Lower bounds from smaller clusters, for charges (−1, +2, −1, +1) of masses (10, 3, 2, 1)

Four point charges move in continuous three-dimensional space, with H = Σ pᵢ²/2mᵢ + Σᵢ<ⱼ qᵢqⱼ/rᵢⱼ and ħ = 1. Particles 1 to 4 have charges −1, +2, −1, +1 and masses 10, 3, 2, 1. E is the bottom of the spectrum, at zero total momentum. Labels such as 12 name groups of particles. Bound E by splitting H.

Bounds are rounded outwards (lower ones down, upper ones up). Gaps, and percentages of them, come from the printed numbers.

If H is split into pieces, E is at least the sum of their ground energies. An attraction −g/r with kinetic energy νk²/2, where the momentum k is conjugate to the separation, has the ground energy −g²/(2ν). An isolated pair has ν = 1/mᵢ + 1/mⱼ:
attracting pairs | g | ν | energy alone
12 | 2 | 13/30 | −60/13
14 | 1 | 1.1 | −5/11
23 | 2 | 5/6 | −2.4
34 | 1 | 1.5 | −1/3

Drop the repulsions (13, 24) and divide each particle's kinetic energy equally among its attractions. Rounded down, the pairs get ν₁₂ = 0.2166; ν₁₄ = 0.55; ν₂₃ = 5/12; ν₃₄ = 0.75, so E ≥ −½[4/0.2166 + 1/0.55 + 4/(5/12) + 1/0.75] ≥ −15.610. Better, particle 1 gives all to 12; 2 gives all to 12; 3 gives all to 23; 4 gives 0.5 to 14 and 0.5 to 34. Then ν₁₂ = 13/30; ν₁₄ = ν₂₃ = ν₃₄ = 0.5, and E ≥ −½[4/(13/30) + 2 × 1/0.5 + 4/0.5] ≥ −10.616.

At zero total momentum p₁ can be eliminated, and any combination Σcₙpₙ with cⱼ − cᵢ = 1 (and c₁ = 0) is conjugate to the separation of i and j. A semidefinite program picks
k₁₂ = p₂ + 0.483p₃ + 0.276p₄, ν₁₂ = 0.41
k₁₄ = 0.03p₂ + 0.085p₃ + p₄, ν₁₄ = 0.621
k₂₃ = −0.178p₂ + 0.822p₃ + 0.172p₄, ν₂₃ = 0.7
k₃₄ = −0.02p₂ − 0.2p₃ + 0.8p₄, ν₃₄ = 0.665
To three decimals, Σνk² is 0.433p₂² + 0.6p₃² + 1.099p₄² + 0.2p₂·p₃ + 0.199p₂·p₄ + 0.2p₃·p₄, and twice the kinetic energy is 0.433p₂² + 0.6p₃² + 1.1p₄² + 0.2p₂·p₃ + 0.2p₂·p₄ + 0.2p₃·p₄. Unrounded, the latter minus the former is positive semidefinite. So E ≥ −½[4/0.41 + 1/0.621 + 4/0.7 + 1/0.665] ≥ −9.293.

A triple can also keep part of a repulsion. Each takes a positive part of the kinetic form, which fixes its three ν (rounded here, with their shares of the isolated values; the rest of each is spent in triples that lack that pair). Its energy is at least inf (hφ)/φ for its Hamiltonian h and any φ > 0 (Barta). Here log φ is a polynomial of 255 terms in compactified distances, and Bernstein expansions verify the infimum. With optimized shares:
124: potential −0.38/r₁₂ − 1/r₁₄ + 0.98/r₂₄, with ν₁₂ = 0.08274 (19%), ν₁₄ = 0.57300 (52%), ν₂₄ = 0.29219 (22%). Its pair 12 alone would have −0.8726, and the triple is above −0.8846.
123: potential −1.62/r₁₂ − 1.48/r₂₃ + 1/r₁₃, with ν₁₂ = 0.3497 (81%), ν₂₃ = 0.5371 (64%), ν₁₃ = 0.3107 (52%). Its pair 12 alone would have −3.752, and the triple is above −4.1891.
234: potential −0.52/r₂₃ − 1/r₃₄ + 1.02/r₂₄, with ν₂₃ = 0.2857 (34%), ν₃₄ = 1.0565 (70%), ν₂₄ = 0.2434 (18%). Its pair 23 alone would have −0.4732, and the triple is above −0.4797.
No attraction goes to 134. So E ≥ −0.8846 − 4.1891 − 0.4797 ≥ −5.554.

From above, 200 correlated Gaussians give E ≤ −5.497, in ball arithmetic. Relative to that energy:
pieces | E ≥ | gap | seconds
pairs, equal shares | −15.610 | 184% | –
pairs, tuned shares | −10.616 | 93% | –
pairs, mixed momenta | −9.293 | 69% | 0.05
triples | −5.554 | 1.0% | 110
Thus −5.554 ≤ E ≤ −5.497, from the row for triples. Triples close 98% of the gap that pairs leave.

The rest is uncertified. The triples' own trial energies add up to −5.523, so up to about 54% of their gap comes from bounding them, and the rest from the splitting. With the repulsions dropped, the best triples would give about −9.12. In the Gaussian state the repulsion is 1.52 (13) and 0.0153 (24), or 40% of the pairs' gap of 3.796. Each triple's mean in that state exceeds its bound. The last column is the loss, relative to |E|, of the best splitting without that triple and its copies.
triple | mean | excess, over all copies | loss without it
124 | −0.8649 | 0.0197 | 9.1%
123 | −4.1713 | 0.0178 | 38%
234 | −0.4616 | 0.0181 | 8.6%

The relaxations' optimal ⟨1/r⟩, beside the Gaussian state's:
pairs | coupling | pairs' optimum | triples' optimum | Gaussians
12 | −2 | 4.88 | 4.5 | 4.53
13 | +1 | dropped | 1.5 | 1.52
14 | −1 | 1.61 | 0.033 | 0.00766
23 | −2 | 2.86 | 1.7 | 1.72
24 | +2 | dropped | not resolved | 0.00766
34 | −1 | 1.50 | 0.055 | 0.00766